One electron on the bare nuclei of CH₇NSi (SMILES NC[SiH3])

The 10 nuclei of CH₇NSi are fixed by this idealized Z-matrix, in bohr and degrees:
N1
C2 N1 2.75
Si3 C2 3.55 N1 112
H4 N1 1.95 C2 110 Si3 65
H5 N1 1.95 C2 109 Si3 180
H6 C2 2.05 N1 109 H4 −175
H7 C2 2.05 N1 109 H4 −55
H8 Si3 2.8 C2 110 N1 −175
H9 Si3 2.8 C2 110 N1 −60
H10 Si3 2.8 C2 112 N1 60
One nonrelativistic electron in ℝ³ has H = −½Δ − Σ Zᵢ/rᵢ in atomic units. We enclose the deepest levels of this ion, CH₇NSi³³⁺.

Bounds are rounded outwards (lower ones down, upper ones up). Percentages come from the printed numbers.

Near a nucleus Z, the other 9 attract by Φ + U₁ + U₂ + …, where the multipole Uₗ has the angular mean square (Mₗrˡ)²/(2l+1), so M₁ is the field. Its 1s level should be near e = −Z²/2 − Φ. Distances are shown rounded, but all sums use them unrounded.
Si3: Φ = 7/5.24 + 6/3.55 + 1/5.62 + 1/6.97 + 2×1/4.63 + 3×1/2.8 ≈ 4.850, so e ≈ −102.850. The fields, 0.48 from C2, 0.25 from N1, 0.13 from H8, 0.13 from H9 and 5 more, combine to M₁ = 0.703; M₂ = 0.146 and M₃ = 0.071.

Cutting space into disjoint balls and their exterior, with Neumann conditions, lowers every level. For a nucleus alone in a ball of radius d, the slopes of hydrogen's regular s and p solutions at Zd give floors, in units of Z²: Si (d = 1) has its first two levels above −0.501×196 and −0.127×196; N (d = 0.7) has no level under −0.508×49; C (d = 0.7) has no level under −0.522×36; H (d = 0.6) has no level under −2.557. In N1's ball the others attract by at most Σ Z/(distance − 0.7) ≈ 6/2.05 + 14/4.54 + 2×1/1.25 + 2×1/3.23 + 1/6.88 + 1/5.41 + 1/5.49, which rounds up to 8.8. The exterior's potential is harmonic, so it is lowest on some ball's surface. For each ball, here are that attraction, the floors under its first two levels, and the floor under the potential on its surface.
ball | others | first | second | surface
N1 | 8.8 | −33.7 | – | −18.8
C2 | 11.2 | −30.0 | – | −19.8
Si3 | 6.7 | −104.9 | −31.6 | −20.7
H4 (the worst H) | 11.2 | −13.8 | – | −12.9
So at most one level lies under ρ = −33.7, set by N1's first level, and the ground energy is at least −104.9, against −578 for the united atom. The balls tried give no ρ a full hartree above the 1s levels of C and N, so those aren't enclosed.

With that count, Temple's lower bound lies about σ²/(−33.7 − e) under the energy of a trial function with variance σ². A plain 1s has σ² ≈ M₁²/Z² + 9M₂²/2Z⁴ + 45M₃²/Z⁶. The factor 1 + Σ Uₗ(1/(lZ²) + r/((l+1)Z)), over l ≤ L, cancels those multipoles and gains about 9M₁²/4Z⁴ + 15M₂²/2Z⁶ + 525M₃²/8Z⁸.
Si3: σ² ≈ 0.703²/196 + 0.146²/8537 + 0.071²/167323 ≈ 0.0025, and with every remainder bounded it is at most 0.0026, costing 0.0026/69.2 = 3.8×10⁻⁵. Polarizing gains 2.9×10⁻⁵ + 2.1×10⁻⁸ + 2.2×10⁻¹⁰, and leaves σ² ≤ 2.7×10⁻⁶, 3.8×10⁻⁸, 6.3×10⁻⁹ for L = 1, 2, 3.

Temple's and Ritz's bounds take 80 ms of interval arithmetic. The table has the level's enclosure without polarization, its widths before rounding as L grows, and the best enclosure.
level | near | L=0 | widths at L=1, 2, 3 | best | width/Φ
1 | Si3 | [−102.850462, −102.850424] | 4×10⁻⁸, 5×10⁻¹⁰, 9×10⁻¹¹ | [−102.850453763, −102.850453762] | 2×10⁻⁸%

To more digits Si3's e is in [−102.8504248, −102.8504247], so level 1 lies between 2.89×10⁻⁵ and 2.91×10⁻⁵ below it. The balls' −104.9 was 2.0% too low.